Is there a bond in the 13qπ state of BeHe⁵⁺?

An electron in ℝ³ has H = −½Δ − 4/r_A − 2/r_B in atomic units, with A and B fixed R apart. In ξ = (r_A+r_B)/R and η = (r_B−r_A)/R, the level that becomes 13q in the united atom, 13qπ, has axial angular momentum m = 1, no node in ξ and 11 nodes in η. With its energy E(R), does W = E + 8/R have a well, or dip under its limit at infinite R?

Bounds are rounded outwards (lower ones down, upper ones up), with distances after "good to" rounded up. The percentage and the limit on t come from the printed numbers, and are rounded down.

The levels 2pπ, 3dπ, … differ only in η nodes and never cross. At large R the first 11 go to A's n = 2 to 9 and B's n = 2 to 4, so 13qπ ends at −2/25 on B (in a tie B's state is lower, as it feels the larger neighbour), with n = 5 and parabolic numbers n₁ = 0, n₂ = 3. There W ≈ −2/25 + 4/R − 45/R² − 375/R³ (uncertified), which repels at long range through the charges 4 and 1 of the fragments.

With E = −2p²/R², 2r_Ar_B(H−E) is the sum of X = −∂(ξ²−1)∂ + 1/(ξ²−1) + p²(ξ²−1) − 6Rξ on ξ > 1 and Y = −∂(1−η²)∂ + 1/(1−η²) + p²(1−η²) − 2Rη on |η| < 1. X's lowest eigenvalue α and Y's twelfth β grow with p and cancel at the level, so 13qπ lies above a trial energy exactly when α + β > 0 there. On Laguerre and Legendre series, X and Y are diagonal plus a sum of squares. Dropping the squares beyond a cut gives exact floors under α and β, and zeroing the coefficients beyond it gives ceilings. At R = 110, cuts at N Laguerre and L Legendre terms give:
N | L | W ≥ | W ≤ | above −2/25?
2 | 17 | −0.3785 | −0.0243 | undecided
2 | 19 | −0.2727 | −0.0268 | undecided
2 | 21 | −0.1584 | −0.0325 | undecided
2 | 24 | −0.0920 | −0.0410 | undecided
2 | 27 | −0.0523 | −0.0468 | yes
3 | 30 | −0.0479 | −0.0478 | yes

By the virial theorem the product RE falls as R grows, with slope −⟨−½Δ⟩. So a floor under E at R keeps W ≥ −2/25 inwards as far as (RE + 8)/(−2/25). From R = 200:
E(200) ≥ −0.102, so RW ≥ 200×(−0.102) + 8 = −12.4, good to 155.
E(155) ≥ −0.108, so RW ≥ 155×(−0.108) + 8 = −8.74, good to 110.
E(110) ≥ −0.121, so RW ≥ 110×(−0.121) + 8 = −5.31, good to 67.
E(67) ≥ −0.147, so RW ≥ 67×(−0.147) + 8 = −1.849, good to 24.
E(24) ≥ −0.119, so RW ≥ 24×(−0.119) + 8 = 5.144, which isn't negative.
These 5 steps (0.1 s) prove W ≥ −2/25 for all R ≤ 200. They exclude neither a well above −2/25 nor one beyond 200. The 4/R alone would allow steps of 4/(2/25) ≈ 50; the first is 45, and the shortest but the last 43.

At R = 110, E ≤ −0.12054 lies at least 0.0405 under −2/25, which is at least 55.6% of the repulsion 8/110. Multiplying both charges by t and dividing R by t multiplies E by t² and the repulsion by t³, so 13qπ would dip under its limit for t < 0.556.